Classical Heisenberg spins on the centred rectangular lattice, with J₁, J₃ and J₅

The infinite centred rectangular lattice consists of the integer points (x, y) with x + y even, with metric R² = x² + 2y². Each site has a classical unit vector S in three dimensions, and H = Σ J Sᵢ·Sⱼ, counting each pair once, with couplings labelled by symmetry class.

class | R² | example | pairs per site
1 | 3 | (0,0) to (1,1) | 2
3 | 8 | (0,0) to (0,2) | 1
5 | 12 | (0,0) to (2,2) | 2

Bound the ground-state energy per site, E₀, for (J₁, J₃, J₅) = (4, 2, 1), (2, −1, 1), (20, 9, 3) and (20, −22, 19).

Decimal bounds are rounded outwards (lower ones down, upper ones up). Gaps come from the printed bounds.

The Luttinger–Tisza method relaxes |S| = 1 on every site to ⟨|S|²⟩ = 1 on average. The energy is then a quadratic form in Fourier modes, so E₀ ≥ min λ(k), where λ is Λ = ½ Σ J e^(ik·r), summed over the separations r. Here k·r = ux + vy.
Λ = 2J₁ cos u cos v + J₃ cos 2v + 2J₅ cos 2u cos 2v

Symmetric points of the zone give:
k₁ = (0°, 0°): 2J₁ + J₃ + 2J₅
k₂ = (90°, 90°): 2J₅ − J₃
k₃ = (0°, 180°): J₃ + 2J₅ − 2J₁

For (4, 2, 1), in terms of each class's mean C = ⟨Sᵢ·Sⱼ⟩, the energy per site is E = 8C₁ + 2C₃ + 2C₅ ≥ −12. A squared sum of the spins a, b, c, … of a cluster is never negative, and averaging it over the cluster's symmetry images constrains these means. Brackets give the classes of its pairs. Elaborate squares can do better than simple ones, but are listed only where they match the best bound from λ.
On the straight row a (0,0), b (1,1), c (2,2) [ab, bc in class 1; ac in 5], L₁ = ⟨|a + b + c|²⟩ = 3 + 4C₁ + 2C₅ ≥ 0.
On the triangle a (0,0), b (1,1), c (0,2) [ab, bc in 1; ac in 3], L₂ = ⟨|a + b + c|²⟩ = 3 + 4C₁ + 2C₃ ≥ 0. So E + 6 = L₁ + L₂ ≥ 0.
In floating point, λ = 12, 0, −4 at the symmetric points. A numerical search suggests the line k = (0, q). Along it, with t = cos q, λ = 8t² + 8t − 4, which is least at t = −1/2, where it is −6. The least found is −6, at k = (0°, 120°).
Coplanar spins at azimuth k·r on the site at r, with k = (0°, 120°), all at polar angle 90° (as whenever none is given), have C = (−1/2, −1/2, −1/2) and E = −6. So E₀ = −6. Relative to the size of the upper bound, the gaps were 100% (bonds) and 0 (squares). The lower bound used only ⟨|S|²⟩ = 1, so it holds for every mode. The uniform mode has eigenvalue 12, so at magnetization M, E ≥ −6 + 18M², and a field h ≥ 36, which adds −hM, saturates the spins.

For (2, −1, 1), E = 4C₁ − C₃ + 2C₅ ≥ −7. Better, E + 4 = L₁ + (1 − C₃) ≥ 0.
Here λ = 5, 3, −3 at the symmetric points. A numerical search suggests the line k = (q, 0). Along it, with t = cos q, λ = 4t² + 4t − 3, which is least at t = −1/2, where it is −4. The least found is −4, at k = (120°, 0°).
Coplanar spins with k = (120°, 0°) have C = (−1/2, 1, −1/2) and E = −4. So E₀ = −4. The gaps were 75% (bonds) and 0 (squares).

For (20, 9, 3), E = 40C₁ + 9C₃ + 6C₅ ≥ −55.
On the parallelogram a (0,0), b (2,0), c (−1,1), d (1,1) [ac, ad, bd in 1; ab, cd in a further class 2, with R² = 4; bc in a further class 4, with R² = 11], ⟨|a − b + c − d|²⟩ = 4 + 2C₁ − 4C₂ − 2C₄, so 2 + C₁ − 2C₂ − C₄ ≥ 0. On a (0,0), b (2,0), c (−1,1), d (1,1), e (0,2), f (2,2) [ac, ad, bd, ce, de, df in 1; ab, cd, ef in 2; ae, bf in 3; bc, cf in 4; af, be in 5], ⟨|a − b − c + d − 2e + 2f|²⟩ = 12 + 2C₁ − 8C₃ + 8C₅ − 12C₂ − 2C₄, so 6 + C₁ − 4C₃ + 4C₅ − 6C₂ − C₄ ≥ 0. On a (0,0), b (2,0), c (−1,1), d (1,1), e (0,2), f (2,2) [ac, ad, bd, ce, de, df in 1; ab, cd, ef in 2; ae, bf in 3; bc, cf in 4; af, be in 5], ⟨|2a + b + c + 3d + 2e + f|²⟩ = 20 + 44C₁ + 10C₃ + 8C₅ + 14C₂ + 4C₄, so 10 + 22C₁ + 5C₃ + 4C₅ + 7C₂ + 2C₄ ≥ 0. Adding these three with weights 5, 3 and 4 cancels C₂ and C₄ and leaves 68 + 96C₁ + 8C₃ + 28C₅ ≥ 0, or L₃ = 17 + 24C₁ + 2C₃ + 7C₅ ≥ 0.
On a (0,0), b (2,0), c (−1,1), d (1,1), e (0,2), f (2,2) [ac, ad, bd, ce, de, df in 1; ab, cd, ef in 2; ae, bf in 3; bc, cf in 4; af, be in 5], ⟨|2b + d + 2f − 2a − c − 2e|²⟩ = 18 + 8C₁ + 16C₃ − 16C₅ − 18C₂ − 8C₄, so 9 + 4C₁ + 8C₃ − 8C₅ − 9C₂ − 4C₄ ≥ 0. On a (0,0), b (2,0), c (−1,1), d (1,1), e (0,2), f (2,2) [ac, ad, bd, ce, de, df in 1; ab, cd, ef in 2; ae, bf in 3; bc, cf in 4; af, be in 5], ⟨|2a + b + 2c + 2d + 2e + f|²⟩ = 18 + 40C₁ + 10C₃ + 8C₅ + 16C₂ + 8C₄, so 9 + 20C₁ + 5C₃ + 4C₅ + 8C₂ + 4C₄ ≥ 0. On a (0,0), b (2,0), c (−1,1), d (1,1), e (0,2), f (2,2) [ac, ad, bd, ce, de, df in 1; ab, cd, ef in 2; ae, bf in 3; bc, cf in 4; af, be in 5], ⟨|2a + b + c + 3d + 2e + f|²⟩ = 20 + 44C₁ + 10C₃ + 8C₅ + 14C₂ + 4C₄, so 10 + 22C₁ + 5C₃ + 4C₅ + 7C₂ + 2C₄ ≥ 0. Adding these three with weights 6, 5 and 2 cancels C₂ and C₄ and leaves L₄ = 119 + 168C₁ + 83C₃ − 20C₅ ≥ 0. So E + 85/3 = (226/207)L₃ + (17/207)L₄ ≥ 0.
Here λ = 55, −3, −25 at the symmetric points. A numerical search suggests the line k = (0, q). Along it, with t = cos q, λ = 30t² + 40t − 15, which is least at t = −2/3, where it is −85/3. The least found is −85/3, at k = (0°, 131.8°).
Coplanar spins with k = (0°, 131.8°) have C = (−0.666532, −0.111469, −0.111469) and E ≤ −28.3333. So −85/3 ≤ E₀ ≤ −28.3333. The gaps were 94% (bonds) and 0.00012% (squares, at the level of rounding).

For (20, −22, 19), E = 40C₁ − 22C₃ + 38C₅ ≥ −100. Better, E + 70 = 10L₁ + 22(1 − C₃) + 18(1 + C₅) ≥ 0.
Here λ = 56, 60, −24 at the symmetric points. A numerical search suggests the line k = (q, 0). Along it, with t = cos q, λ = 76t² + 40t − 60, which is least at t = −5/19, where it is −1240/19. The least found is −65.2632, at k = (105.3°, 0°). A grid of N steps along each reciprocal period misses at most B(2π/N)²/8, where B sums bounds on Λ's second derivatives in those phases. With B = 236, the grids N = 8, 64, 8192 (refined only where needed, in interval arithmetic) have the least λ = −60, −65.2072, −65.26316, and so prove E₀ ≥ −78.2, −65.50, −65.2632.
Coplanar spins with k = (105.3°, 0°) have C = (−0.263873, 1, −0.860742) and E ≤ −65.2631. So −65.2632 ≤ E₀ ≤ −65.2631. The gaps were 53% (bonds), 7.3% (squares) and 0.00015% (Luttinger–Tisza, all from the grid and rounding).